The ground-state spin of Cr₈ as a triply bridged double cubane

All 8 sites are Cr³⁺ (s = 3/2). H = Σ J Sᵢ·Sⱼ over 15 bonds (model values, cm⁻¹):
J = 12 on 1–2, 1–3, 1–4, 2–3, 2–4, 3–4, 5–6, 5–7, 5–8, 6–7, 6–8, 7–8
J = 10 on 2–7, 3–6, 4–5
Without diagonalizing, which total spin from 0 to 12 has the least energy E(S)? M is the total Sᶻ.

Bounds are rounded outwards (lower ones down, upper ones up) unless marked “about”. Differences and the percentage come from the printed bounds.

Lieb–Mattis fails on the loop 1–2–3–1, with its 3 antiferromagnetic bonds. A best collinear state turns 2, 3, 5, 8 down and frustrates 1–4, 2–3, 5–8, 6–7, for an energy −391.5 + 2×108 = −175.5 and |M| = 0.

S(A) sums the spins on the sites A, and a ⊗ b → c gives the sizes of two spins and of their sum. In a coupled state Sᵢ acts as gᵢS(A) (projection theorem), with g = 1 at first. Joining A to B adds the energy K times the product S(A)·S(B), where K = Σ J gᵢgⱼ over the bonds between them:
  Align S(1,5) to 3: g = 1/2.
  Align S(2,6) to 3: g = 1/2.
  Align S(3,7) to 3: g = 1/2.
  Align S(4,8) to 3: g = 1/2.
  S(1,5) with S(4,8), 3 ⊗ 3 → 0: product (0 − 12 − 12)/2 = −12, K = 2×12×(1/2)×(1/2) + 10×(1/2)×(1/2) = 8.5, energy −102.
  S(2,6) with S(3,7), 3 ⊗ 3 → 0: product (0 − 12 − 12)/2 = −12, K = 2×12×(1/2)×(1/2) + 2×10×(1/2)×(1/2) = 11, energy −132.
So min E ≤ −102 − 132 = −234, with S = 0. A matrix-product state certifies E(0) ≤ −244.95. Any sector with a lower bound above that is out.

Split H − 24M into solvable pieces, whose minima add up to a lower bound. M′ is a piece's own M:
  10 S₂·S₇ is least at 3/2 ⊗ 3/2 → 0: 10×(−3.75) = −37.5; likewise S₃·S₆ and S₄·S₅
  6 S(1,2,3,4)² − 24M′ is least at spin 1: 6×2 − 24×1 = −12; likewise S(5,6,7,8)²
The pieces' fields total 24 on every site. Subtract the squares' s(s+1) terms, 180. The sum is −3×37.5 − 2×12 − 180 = −316.5, so at M = S, E(S) ≥ −316.5 + 24S. That reaches −244.95 at S ≈ 2.98, and excludes S ≥ 3.

A moment bound minimizes ⟨H⟩ requiring only ⟨O†O⟩ ≥ 0 for spin polynomials O of a given degree (at degree 3, scalars and vectors on connected sites), and that S² acts as S(S+1) in the moments used. Optimality adds two facts about a sector's lowest state: ⟨[H, Sᵢ·Sⱼ×Sₖ]⟩ = 0, and ⟨[O, [H, O]]⟩ ≥ 0 for O = Σ c Sᵢ·Sⱼ. Certified bounds on E(S) (costs are for S = 0), with a dash where one wasn't run:
S | multiplets | degree 1 (6 moments, <0.1 s) ≥ | degree 2 (59, <0.1 s) ≥ | + optimality (59, <0.1 s) ≥ | + degree 3 (305, 0.6 s) ≥ | trial ≤
0 | 364 | −292.51 | −249.59 | −249.19 | −246.01 | −244.95
1 | 1000 | −286.51 | −243.74 | −243.41 | −240.25 | −238.93
2 | 1400 | −274.51 | −231.82 | – | – | –
3 | 1505 | −256.51 | −213.07 | – | – | –
The spins not listed are already excluded.

Degree 1 removes none; degree 2 removes S = 1 and 2. E(0) is enclosed to 1.06 cm⁻¹ (0.43% of 244.95). So the ground state has S = 0, as the collinear state suggests. The lowest level of another spin lies between −240.25 + 244.95 = 4.7 and −238.93 + 246.01 = 7.08 cm⁻¹ higher. In H − hM, no higher spin crosses before h = 4.7 cm⁻¹, about 5.0 T at g = 2 (0.9337 cm⁻¹ per tesla).

Uncertified, symmetrized ⟨Sᵢ·Sⱼ⟩ at S = 0 in the last relaxation (trial state in brackets), for one bond of each symmetry class: −1.25 (−1.20) on 1–2, −0.93 (−0.97) on 2–3, −2.96 (−2.96) on 2–7.